The saturation field of the spin-(3/2, ½, 3/2) XXZ chain of linked triangles

Each cell n ∈ ℤ has spins aₙ, bₙ and cₙ of lengths 3/2, ½ and 3/2 (ħ = 1), and

H = H₀ − h Sᶻ_total, with H₀ = Σₙ [−(aˣₙbˣₙ + aʸₙbʸₙ) − (bˣₙcˣₙ + bʸₙcʸₙ) − (aˣₙcˣₙ + aʸₙcʸₙ) − 3 (aᶻₙbᶻₙ + bᶻₙcᶻₙ + aᶻₙcᶻₙ) + cˣₙaˣₙ₊₁ + cʸₙaʸₙ₊₁ + 3 cᶻₙaᶻₙ₊₁].

Bracket h_sat, the least h at which the polarized state is a ground state.

Bounds, and their ratios to the one-magnon threshold h₁, are rounded outwards (lower ones down, upper ones up), but values after ≈ are rounded to the nearest. Those ratios and the excesses come from the printed numbers.

The polarized state has ⟨H₀⟩ = −2 × 3 × 3/4 − 3 × 9/4 + 3 × 9/4 = −4.5 per cell. A magnon (one spin lowered by a step) of momentum k costs an eigenvalue of h + T, where the Hermitian matrix T has

T_aa = 1.5, T_bb = 9, T_cc = 1.5, T_ab = −0.5√3, T_ac = −1.5 + 1.5 e^(−ik), T_bc = −0.5√3.

With u = cos k, det(h + T) = h³ + 12h² + 4.5uh + 23.25h + 42.75u − 24.75. This is (h + 1.5)(h² + 10.5h + 12) at k = 0 and (h + 4.5)(h² + 7.5h − 15) at k = π. Over all k, the largest root in h occurs at k = π. Below it a magnon lowers the energy, so h_sat ≥ h₁ = (−15 + √465)/4 ≈ 1.64096.

For each spin let ν = s − Sᶻ and β = S⁺/√(2s). Then, summing the quadratic form over sites, H = const + β†(h + T)β + V, with

V = Σₙ [−3 [ν(aₙ)ν(bₙ) + ν(bₙ)ν(cₙ) + ν(aₙ)ν(cₙ)] + 3 ν(cₙ)ν(aₙ₊₁) + (h + 1.5) ν(aₙ)(ν(aₙ) − 1)/3 + (h + 1.5) ν(cₙ)(ν(cₙ) − 1)/3].

Magnons attract through ν(aₙ)ν(bₙ), ν(bₙ)ν(cₙ) and ν(aₙ)ν(cₙ), so h₁ might not suffice.

N magnons that change H₀ by E prove h_sat ≥ −E/N. A site named twice is lowered twice. Each row below limits the span from the first magnon to the last, in sites ordered a₁, b₁, c₁, a₂, …, which cramps the larger N.

N | greatest span | states | momentum | mean span | h_sat ≥ | above h₁?
2 | 48 | 146 | 0 | 5.4 | 1.67205 | yes
3 | 24 | 926 | π | 3.2 | 1.76257 | yes
4 | 12 | 1120 | 0 | 2.1 | 2.17727 | yes
5 | 8 | 951 | π | 2.0 | 2.68424 | yes
6 | 6 | 616 | 0 | 2.0 | 3.26096 | yes

The six magnons favour a₁a₁a₁c₁c₁c₁ (48%), a₁a₁a₁b₁c₁c₁ (25%) and a₁a₁b₁c₁c₁c₁ (25%), with the rest spread over other configurations. A matrix-product state of bond dimension 16 has ⟨H₀⟩ ≤ −13.585374 and ⟨Sᶻ⟩ ≥ 1.166666 per cell, which gives h_sat ≥ (−4.5 + 13.585374)/(3.5 − 1.166666) ≥ 3.89373.

From above, H is the sum of the translates of

K = −(aˣ₁bˣ₁ + aʸ₁bʸ₁) − (bˣ₁cˣ₁ + bʸ₁cʸ₁) − (aˣ₁cˣ₁ + aʸ₁cʸ₁) − 3 (aᶻ₁bᶻ₁ + bᶻ₁cᶻ₁ + aᶻ₁cᶻ₁) + cˣ₁aˣ₂ + cʸ₁aʸ₂ + 3 cᶻ₁aᶻ₂ − h[(1/2) (aᶻ₁ + aᶻ₂) + bᶻ₁ + cᶻ₁],

whose polarized state lies below all its states with 1, 2, 3 and 4 magnons beyond h ≈ 9.4222, 9.223, 9.092 and 4.118 respectively (no larger number needs more than the highest of these), so h_sat ≤ 9.423. Longer runs of sites, and added terms that cancel between translates, give these upper bounds:

best cluster tried of each length | equal shares | best terms added | excess over 3.89373 | time
a₁…a₂ | 9.423 | 3.8949 | 0.030% | 0.1 s
c₁…a₃ | 4.750 | 3.89410 | 0.0095% | 0.5 s
b₁…a₃ | 4.730 | 3.89405 | 0.0082% | 2 s
b₁…b₃ | 4.089 | 3.89403 | 0.0077% | 10 s

So 3.89373 ≤ h_sat ≤ 3.89403, which is 2.3 to 2.4 times h₁. The lower bound comes from the matrix-product state, and the upper from the row b₁…b₃, by separate certificates that are not printed.

With coupling g on cᶻₙaᶻₙ₊₁, and 2, 3 and 4 magnons kept within spans of only 32, 16 and 10 sites, which can understate or hide their binding:

g | h₁ | reached at | from 2 to 4 magnons | best upper bound on b₁…b₃
4.5 | (−21 + √2697)/8 ≈ 3.8666 | k = π | 4.3495 (N = 4) | 5.8171
6 | (−3 + √231)/2 ≈ 6.0993 | k = π | 6.5530 (N = 4) | 7.7416
9 | (3 + √1545)/4 ≈ 10.5766 | k = π | 10.9996 (N = 4) | 12.0558